Lehmann's bounds on two ³B₁g levels of He₄⁶⁺ (R × 5R/4 rectangle, R = 1.25 bohr)

Two electrons move in the continuum around fixed nuclei: He(1), He(2), He(3) and He(4) go round a rectangle, whose side He(1)–He(2) is R and whose side He(2)–He(3) is 5R/4, where R = 1.25. In atomic units Ĥ = h₁ + h₂ + 1/r₁₂, with h = −∇²/2 − 2/r_He(1) − 2/r_He(2) − 2/r_He(3) − 2/r_He(4). Energies omit the nuclear repulsion, 2·4/1.25 + 2·4/1.5625 + 2·4/2.001 ≈ 15.518. The point group is D2h, with He(1) at (−0.78, −0.63, 0), He(2) at (−0.78, 0.63, 0), He(3) at (0.78, 0.63, 0) and He(4) at (0.78, −0.63, 0). In the sector ³B₁g (transforming like xy), the levels are E₀ ≤ E₁ ≤ …, with each multiplet counted once. Enclose the lowest few together.

Energy bounds are rounded outwards (lower ones and ρ down, upper ones up), and certified gaps are rounded up. The height above E₀ and its percentage come from the printed bounds.

The states of h below −1.51 are counted by the eigenvalues above 1 of its Birman–Schwinger kernel. Expanding that in 2024 Sturmians, with a bound on the rest, shows that eigenvalue number 29 is at most 0.974, so there are only 28: 7×ag + 5×b₃u + 5×b₂u + 2×b₁g + 4×b₁u + 2×b₂g + 2×b₃g + au. Gaussian orbitals |i⟩ approximate those, and 2×b₂u + 2×b₃u + 3×ag + b₂g + b₃g more allow for correlation. Bounds on their residuals prove h ≥ Σ eᵢ|i⟩⟨i| − 1.51(1 − P), where P projects on all 37. These are the main ones used below, with their radius about the centre of charge and their e:

orbital | √⟨r²⟩ | e
1ag | 1.01 | −6.702
1b₃u | 1.17 | −5.839
1b₂u | 1.21 | −5.344
1b₁g | 1.32 | −4.554
2ag | 1.6 | −3.498
2b₃u | 2.3 | −2.725
2b₂u | 2.3 | −2.601
3b₂u | 2.1 | −2.311
2b₁g | 2.7 | −2.143

Without repulsion a configuration has its bare energy, the sum of its e. A state with an electron outside P is only known to lie above −6.702 − 1.51 = −8.212, a ceiling on every bound from these orbitals. Bazley's projection restores part of the repulsion: by Cauchy–Schwarz, 1/r₁₂ is at least the operator that is (Q r₁₂ Q)⁻¹ on a set Q of configurations and 0 elsewhere, so that replacement lowers every level.

Alone in Q, a configuration is lifted by 1/⟨r₁₂⟩, which is less than its true ⟨1/r₁₂⟩, while the others stay at their bare energies. The lowest few are:

sector | configuration | bare | ⟨r₁₂⟩ | bare + 1/⟨r₁₂⟩ | ⟨1/r₁₂⟩
³B₁g | 1ag 1b₁g | −6.702 − 4.554 = −11.256 | 1.579 | −10.62 | 0.715
³B₁g | 1b₃u 1b₂u | −5.839 − 5.344 = −11.183 | 1.603 | −10.56 | 0.703
³B₁g | 1ag 2b₁g | −6.702 − 2.143 = −8.845 | 2.754 | −8.48 | 0.429
³B₁g | 1b₃u 2b₂u | −5.839 − 2.601 = −8.440 | 2.467 | −8.03 | 0.476
³B₁g | 1b₃u 3b₂u | −5.839 − 2.311 = −8.150 | 2.197 | −7.69 | 0.559
³B₁g | 1b₂u 2b₃u | −5.344 − 2.725 = −8.069 | 2.441 | −7.66 | 0.491
³B₁g | 1b₁g 2ag | −4.554 − 3.498 = −8.052 | 1.909 | −7.53 | 0.642

That projection supplies a ρ ≤ Eₙ. Take the lowest n Ritz functions ψ of K correlated Gaussians, with upper bounds λ and residuals r = (Ĥ − λ)ψ. If their matrix of (Ĥ − x)(Ĥ − ρ) has k negative eigenvalues, then at least k levels lie between x and ρ, so Eₙ₋ₖ > x. That is Lehmann's bound. Even with half its kinetic energy, h is certified to stay above −9.1. So with T the electrons' kinetic energy and any s > 0, Ĥ + c ≥ (T + s)/2 for c = 18.2 + s/2. Dividing the product by Ĥ + c gives a weighted bound, in which (ρ + c)μ takes the place of ‖r‖² when x is near λ, for a certified μ ≥ 2⟨r|(T + s)⁻¹|r⟩. For comparison, "one by one" estimates the gap from applying that to single functions from the top down, each taking as its ρ the better of the result for the level above and Bazley's bound on it.

³B₁g has 10·2 (ag⊗b₁g) + 7·7 (b₃u⊗b₂u) + 4·1 (b₁u⊗au) + 3·3 (b₂g⊗b₃g) = 82 configurations. With Q made from the lowest orbitals:

orbitals | size of Q | E₀ ≥ | E₁ ≥ | E₂ ≥
3 | 1 | −11.256 | −10.560 | −8.845
4 | 2 | −10.638 | −10.541 | −8.845
6 | 3 | −10.629 | −10.539 | −8.845
9 | 5 | −10.629 | −10.526 | −8.845
13 | 11 | −10.620 | −10.517 | −8.845
28 | 47 | −10.611 | −10.506 | −8.471
32 | 62 | −10.599 | −10.496 | −8.467
37 | 82 | −10.598 | −10.487 | −8.466

Take n = 2, ρ = −8.466, s = 5 and c = 20.7. In brackets is each Ritz value's gap to its weighted lower bound, with both rounded outwards:

K | λ₀ | λ₁ | seconds
8 | −10.537 (0.390) | −10.427 (0.417) | 0.8
16 | −10.566 (0.121) | −10.459 (0.110) | 1.6
32 | −10.575 (0.022) | −10.467 (0.028) | 4.5
64 | −10.5769 (0.0037) | −10.4689 (0.0039) | 14
128 | −10.57717 (0.00045) | −10.46919 (0.00046) | 49
256 | −10.577203 (0.000055) | −10.469216 (0.000064) | 190

At K = 256, the certified gaps compare with the estimates from the matrix's diagonal alone:

level | ‖r‖²/(ρ − λ) | unweighted gap | μ(ρ + c)/(ρ − λ) | weighted gap | one by one
E₀ | 0.143/2.111203 ≈ 0.068 | 0.068 | 9.36×10⁻⁶·12.234/2.111203 ≈ 5.4×10⁻⁵ | 0.000055 | 0.00089
E₁ | 0.154/2.003216 ≈ 0.077 | 0.077 | 1.04×10⁻⁵·12.234/2.003216 ≈ 6.4×10⁻⁵ | 0.000064 | 6.4×10⁻⁵

level | leading configurations (uncertified) | best enclosure | height above E₀
E₀ | 1ag 1b₁g 77%, 1b₃u 1b₂u 21% | [−10.577258, −10.577203] | —
E₁ | 1b₃u 1b₂u 77%, 1ag 1b₁g 21% | [−10.469280, −10.469216] | [0.107923, 0.108042] (±0.055%)